Temple's inequality for the transverse-field Ising model on the complete bipartite graph of 2 + 4 sites

The bonds ⟨ij⟩ are 1–3, 1–4, 1–5, 1–6, 2–3, 2–4, 2–5, 2–6. With Pauli matrices, H = Σ J ZᵢZⱼ − Σ h Xᵢ. Enclose the lowest eigenvalue E₀ for
  (a) J = −1; h = 4
  (b) J = −1; h = 1 on sites 1, 2 and 2 elsewhere

Bounds on energies and overlaps are rounded outwards (lower ones down, upper ones up). Percentages come from the rounded numbers as printed.

(a) No off-diagonal element is positive, so by Perron–Frobenius some ground state is nonnegative and has every symmetry. Up to the site permutations (3 4 5 6), (1 2) and (3 4), and flipping all spins, the amplitudes (with their weights) are ψ₁ on ↑↑↑↑↑↑ (2), ψ₂ on ↓↑↑↑↑↑ (4), ψ₃ on ↑↑↓↑↑↑ (8), ψ₄ on ↓↓↑↑↑↑ (2), ψ₅ on ↓↑↓↑↑↑ (16), ψ₆ on ↑↑↓↓↑↑ (12), ψ₇ on ↓↓↓↑↑↑ (8), ψ₈ on ↓↑↓↓↑↑ (12). The weight w counts the configurations that share an amplitude. H is symmetric for the squared norm Σ wψ², and ⟨H⟩ = Σ wψ(Hψ)/Σ wψ². On the amplitudes, H acts as
  (Hψ)₁ = −8ψ₁ − 8ψ₂ − 16ψ₃
  (Hψ)₂ = −4ψ₁ − 4ψ₄ − 16ψ₅
  (Hψ)₃ = −4ψ₁ − 4ψ₃ − 8ψ₅ − 12ψ₆
  (Hψ)₄ = −8ψ₂ + 8ψ₄ − 16ψ₇
  (Hψ)₅ = −4ψ₂ − 4ψ₃ − 4ψ₇ − 12ψ₈
  (Hψ)₆ = −8ψ₃ − 8ψ₇ − 8ψ₈
  (Hψ)₇ = −4ψ₄ − 8ψ₅ − 12ψ₆ + 4ψ₇
  (Hψ)₈ = −16ψ₅ − 8ψ₆

Delete row and column 5. What is left maps (3, 1, 2, 2, 2, 2, 1) to (−64, −20, −44, −24, −40, −24, −16), so none of its levels is below the smallest entry-by-entry ratio of the second vector to the first (Barta). By interlacing, the second level of these equations is at least β = −22. Then ⟨(H − E₀)(H − β)⟩ ≥ 0 gives E₀ ≥ ⟨H⟩ − σ²/(β − ⟨H⟩), for a state of variance σ² with ⟨H⟩ < β (Temple), while E₀ ≤ ⟨H⟩.

ψ = (4, 2, 3, 1, 2, 2, 2, 2) has Hψ = (−96, −52, −68, −40, −52, −56, −36, −48), and
  ⟨ψ|ψ⟩ = 32 + 16 + 72 + 2 + 64 + 48 + 32 + 48 = 314
  ⟨ψ|Hψ⟩ = −768 − 416 − 1632 − 80 − 1664 − 1344 − 576 − 1152 = −7632
  ⟨Hψ|Hψ⟩ = 18432 + 10816 + 36992 + 3200 + 43264 + 37632 + 10368 + 27648 = 188352
So ⟨H⟩ = −7632/314 = −3816/157 ≤ −24.3057 and σ² = 188352/314 − (7632/314)² ≈ 9.0785. In terms of the three sums, Temple's bound is (β⟨ψ|Hψ⟩ − ⟨Hψ|Hψ⟩)/(β⟨ψ|ψ⟩ − ⟨ψ|Hψ⟩), so E₀ ≥ [−22·(−7632) − 188352]/[−22·314 + 7632] = −5112/181 ≥ −28.2431.

ψ = (16, 9, 12, 6, 9, 9, 7, 9) has Hψ = (−392, −232, −292, −136, −220, −224, −176, −216), and
  ⟨ψ|ψ⟩ = 512 + 324 + 1152 + 72 + 1296 + 972 + 392 + 972 = 5692
  ⟨ψ|Hψ⟩ = −12544 − 8352 − 28032 − 1632 − 31680 − 24192 − 9856 − 23328 = −139616
  ⟨Hψ|Hψ⟩ = 307328 + 215296 + 682112 + 36992 + 774400 + 602112 + 247808 + 559872 = 3425920
So ⟨H⟩ = −139616/5692 ≤ −24.5284 and σ² = 3425920/5692 − (139616/5692)² ≈ 0.2379. Then E₀ ≥ [−22·(−139616) − 3425920]/[−22·5692 + 139616] = −6328/257 ≥ −24.6226. This state's squared overlap with the ground state is at least (β − ⟨H⟩)/(β − E₀) (Eckart), and so by the lower bound at least 0.964.

Hence −24.6226 ≤ E₀ ≤ −24.5284, a gap of 0.57% of the trial energy's depth below the best unsymmetrized configuration (at −8). Numerically (uncertified) E₀ ≈ −24.5362, so the lower bound has 92% of the slack.

(b) Now
  (Hψ)₁ = −8ψ₁ − 2ψ₂ − 8ψ₃
  (Hψ)₂ = −ψ₁ − ψ₄ − 8ψ₅
  (Hψ)₃ = −2ψ₁ − 4ψ₃ − 2ψ₅ − 6ψ₆
  (Hψ)₄ = −2ψ₂ + 8ψ₄ − 8ψ₇
  (Hψ)₅ = −2ψ₂ − ψ₃ − ψ₇ − 6ψ₈
  (Hψ)₆ = −4ψ₃ − 4ψ₇ − 2ψ₈
  (Hψ)₇ = −2ψ₄ − 2ψ₅ − 6ψ₆ + 4ψ₇
  (Hψ)₈ = −8ψ₅ − 2ψ₆

Delete row and column 3. What is left maps (4, 3, 1, 2, 1, 1, 2) to (−38, −21, −6, −19, −8, −8, −18), so β = −19/2.

ψ = (4, 1, 2, 0, 1, 1, 0, 1) has Hψ = (−50, −12, −24, −2, −10, −10, −8, −10), and
  ⟨ψ|ψ⟩ = 32 + 4 + 32 + 16 + 12 + 12 = 108
  ⟨ψ|Hψ⟩ = −400 − 48 − 384 − 160 − 120 − 120 = −1232
  ⟨Hψ|Hψ⟩ = 5000 + 576 + 4608 + 8 + 1600 + 1200 + 512 + 1200 = 14704
So ⟨H⟩ = −1232/108 = −308/27 ≤ −11.4074 and σ² = 14704/108 − (1232/108)² ≈ 6.0192. Then E₀ ≥ [−(19/2)·(−1232) − 14704]/[−(19/2)·108 + 1232] = −1500/103 ≥ −14.5632.

ψ = (16, 3, 7, 1, 2, 3, 2, 2) has Hψ = (−190, −33, −82, −14, −27, −40, −16, −22), and
  ⟨ψ|ψ⟩ = 512 + 36 + 392 + 2 + 64 + 108 + 32 + 48 = 1194
  ⟨ψ|Hψ⟩ = −6080 − 396 − 4592 − 28 − 864 − 1440 − 256 − 528 = −14184
  ⟨Hψ|Hψ⟩ = 72200 + 4356 + 53792 + 392 + 11664 + 19200 + 2048 + 5808 = 169460
So ⟨H⟩ = −14184/1194 = −2364/199 ≤ −11.8793 and σ² = 169460/1194 − (14184/1194)² ≈ 0.8062. Then E₀ ≥ [−(19/2)·(−14184) − 169460]/[−(19/2)·1194 + 14184] ≥ −12.2183. This state's squared overlap with the ground state is at least 0.875.

Hence −12.2183 ≤ E₀ ≤ −11.8793, a gap of 8.7% of the trial energy's depth below the best unsymmetrized configuration (at −8). Numerically E₀ ≈ −11.9197, so the lower bound has 88% of the slack.